The order of the low levels of BH₃⁶⁺ (right-angled pyramid, R = 1.25 bohr)

Two electrons move in the continuum around fixed nuclei: H(1), H(2) and H(3) are each a distance R from B, in three perpendicular directions, where R = 1.25. In atomic units Ĥ = h₁ + h₂ + 1/r₁₂, with h = −∇²/2 − 5/r_B − 1/r_H(1) − 1/r_H(2) − 1/r_H(3). Energies omit the nuclear repulsion, 3·5/1.25 + 3·1/1.768 ≈ 13.697. The point group is C3v, with B at (0, 0, −0.27), H(1) at (1.02, 0, 0.45), H(2) at (−0.51, 0.88, 0.45) and H(3) at (−0.51, −0.88, 0.45). Levels are numbered 1¹A₁, 2¹A₁, … in each sector. How much of their order can be proved?

Bounds are rounded outwards (lower ones down, upper ones up). Gaps come from the printed numbers.

The states of h below −1.47 are counted by the eigenvalues above 1 of its Birman–Schwinger kernel. Expanding that in 2024 Sturmians, with a bound on the rest, shows that eigenvalue number 31 is at most 0.956, so there are only 30: 11×a₁ + 9×e + a₂. Gaussian orbitals |i⟩ approximate those, and 3×a₁ + 2×e more allow for correlation. Bounds on their residuals prove h ≥ Σ eᵢ|i⟩⟨i| − 1.47(1 − P), where P projects on all 37. These are the main ones used below, with their radius about the centre of charge, their mean inverse distance from each kind of centre (which shows where they sit) and their e:

orbital | √⟨r²⟩ | ⟨1/r_B⟩ | ⟨1/r_H(1)⟩ | e
1a₁ | 0.435 | 5.00 | 0.80 | −14.908
2a₁ | 0.984 | 1.31 | 0.99 | −5.977
1e | 1.03 | 1.27 | 0.87 | −5.569
3a₁ | 1.23 | 1.35 | 0.63 | −4.930
2e | 1.5 | 0.85 | 0.84 | −3.532
4a₁ | 1.7 | 0.78 | 0.68 | −3.239
3e | 1.6 | 0.73 | 0.66 | −3.175
5a₁ | 1.9 | 0.77 | 0.63 | −3.033
4e | 2.1 | 0.68 | 0.52 | −2.806
6a₁ | 2.5 | 0.67 | 0.42 | −2.545

Without repulsion a configuration has its bare energy, the sum of its e. A state with an electron outside P is only known to lie above −14.908 − 1.47 = −16.378, a ceiling on every bound from these orbitals. Bazley's projection restores part of the repulsion: by Cauchy–Schwarz, 1/r₁₂ is at least the operator that is (Q r₁₂ Q)⁻¹ on a set Q of configurations and 0 elsewhere, so that replacement lowers every level. Here Q holds all 1369 products, and the true Ĥ in the same space gives upper bounds (40 s). Each gap is relative to the level's distance below the one-electron ion at −14.904.

level | leading configuration (uncertified) | its bare energy | lower | upper | gap
1¹A₁ | (1a₁)² 98% | −14.908 − 14.908 = −29.816 | −27.128 | −26.828 | 2.5%
1³A₁ | 1a₁ 2a₁ 98% | −14.908 − 5.977 = −20.885 | −19.875 | −19.852 | 0.46%
2¹A₁ | 1a₁ 2a₁ 96% | −14.908 − 5.977 = −20.885 | −19.745 | −19.673 | 1.5%
1³E | 1a₁ 1e 98% | −14.908 − 5.569 = −20.477 | −19.408 | −19.379 | 0.65%
1¹E | 1a₁ 1e 96% | −14.908 − 5.569 = −20.477 | −19.325 | −19.267 | 1.3%
2³A₁ | 1a₁ 3a₁ 97% | −14.908 − 4.930 = −19.838 | −18.804 | −18.775 | 0.75%
3¹A₁ | 1a₁ 3a₁ 95% | −14.908 − 4.930 = −19.838 | −18.689 | −18.614 | 2.0%
2³E | 1a₁ 2e 96% | −14.908 − 3.532 = −18.440 | −17.679 | −17.646 | 1.2%
2¹E | 1a₁ 2e 92% | −14.908 − 3.532 = −18.440 | −17.656 | −17.612 | 1.6%
3³A₁ | 1a₁ 4a₁ 94% | −14.908 − 3.239 = −18.147 | −17.485 | −17.448 | 1.5%
4¹A₁ | 1a₁ 4a₁ 92% | −14.908 − 3.239 = −18.147 | −17.458 | −17.403 | 2.2%
3³E | 1a₁ 3e 96% | −14.908 − 3.175 = −18.083 | −17.430 | −17.385 | 1.8%
3¹E | 1a₁ 3e 95% | −14.908 − 3.175 = −18.083 | −17.424 | −17.373 | 2.1%
4³A₁ | 1a₁ 5a₁ 94% | −14.908 − 3.033 = −17.941 | −17.315 | −17.279 | 1.5%
5¹A₁ | 1a₁ 5a₁ 91% | −14.908 − 3.033 = −17.941 | −17.281 | −17.220 | 2.6%
4³E | 1a₁ 4e 94% | −14.908 − 2.806 = −17.714 | −17.121 | −17.094 | 1.2%
4¹E | 1a₁ 4e 90% | −14.908 − 2.806 = −17.714 | −17.098 | −17.055 | 2.0%
5³A₁ | 1a₁ 6a₁ 93% | −14.908 − 2.545 = −17.453 | −16.905 | −16.877 | 1.4%

The same calculation puts every other level at −16.870 or above, so exactly 5·1 + 4·2 + 5·3 + 4·6 = 52 states lie lower, counting each level's spin and spatial degeneracy. The proved order is 1¹A₁ < 1³A₁ < 2¹A₁ < 1³E < 1¹E < 2³A₁ < 3¹A₁ < {2³E, 2¹E} < {3³A₁, 4¹A₁, 3³E, 3¹E} < {4³A₁, 5¹A₁} < {4³E, 4¹E} < 5³A₁, with chains of overlapping enclosures in braces. Within braces, 3³A₁ lies below 3³E and 3¹E.

Separate Temple–Lehmann bounds with correlated Gaussians narrow 1¹A₁ to [−26.8432109, −26.8431992], 1³A₁ to [−19.856204, −19.855395], 2¹A₁ to [−19.6851, −19.6830], 1³E to [−19.383733, −19.382879] and 3¹A₁ to [−18.6315, −18.6273].

Where one configuration makes up at least half of both a triplet and a singlet of the same symmetry, the best of these enclosures test Hund's rule. The means are those of the pure configuration in each spin:

configuration | levels | ⟨r₁₂⟩ | ⟨1/r₁₂⟩ | singlet − triplet | lower level
1a₁ 2a₁ | 1³A₁, 2¹A₁ | 1.09, 1.05 | 1.07, 1.29 | [0.170295, 0.173204] | triplet
1a₁ 1e | 1³E, 1¹E | 1.04, 0.984 | 1.15, 1.32 | [0.057879, 0.116733] | triplet
1a₁ 3a₁ | 2³A₁, 3¹A₁ | 1.09, 1.05 | 1.10, 1.32 | [0.1435, 0.1767] | triplet
1a₁ 2e | 2³E, 2¹E | 1.48, 1.47 | 0.812, 0.861 | [−0.010, 0.067] | undecided
1a₁ 4a₁ | 3³A₁, 4¹A₁ | 1.72, 1.71 | 0.724, 0.781 | [−0.010, 0.082] | undecided
1a₁ 3e | 3³E, 3¹E | 1.62, 1.62 | 0.720, 0.733 | [−0.039, 0.057] | undecided
1a₁ 5a₁ | 4³A₁, 5¹A₁ | 1.82, 1.81 | 0.684, 0.750 | [−0.002, 0.095] | undecided
1a₁ 4e | 4³E, 4¹E | 1.96, 1.95 | 0.642, 0.691 | [−0.004, 0.066] | undecided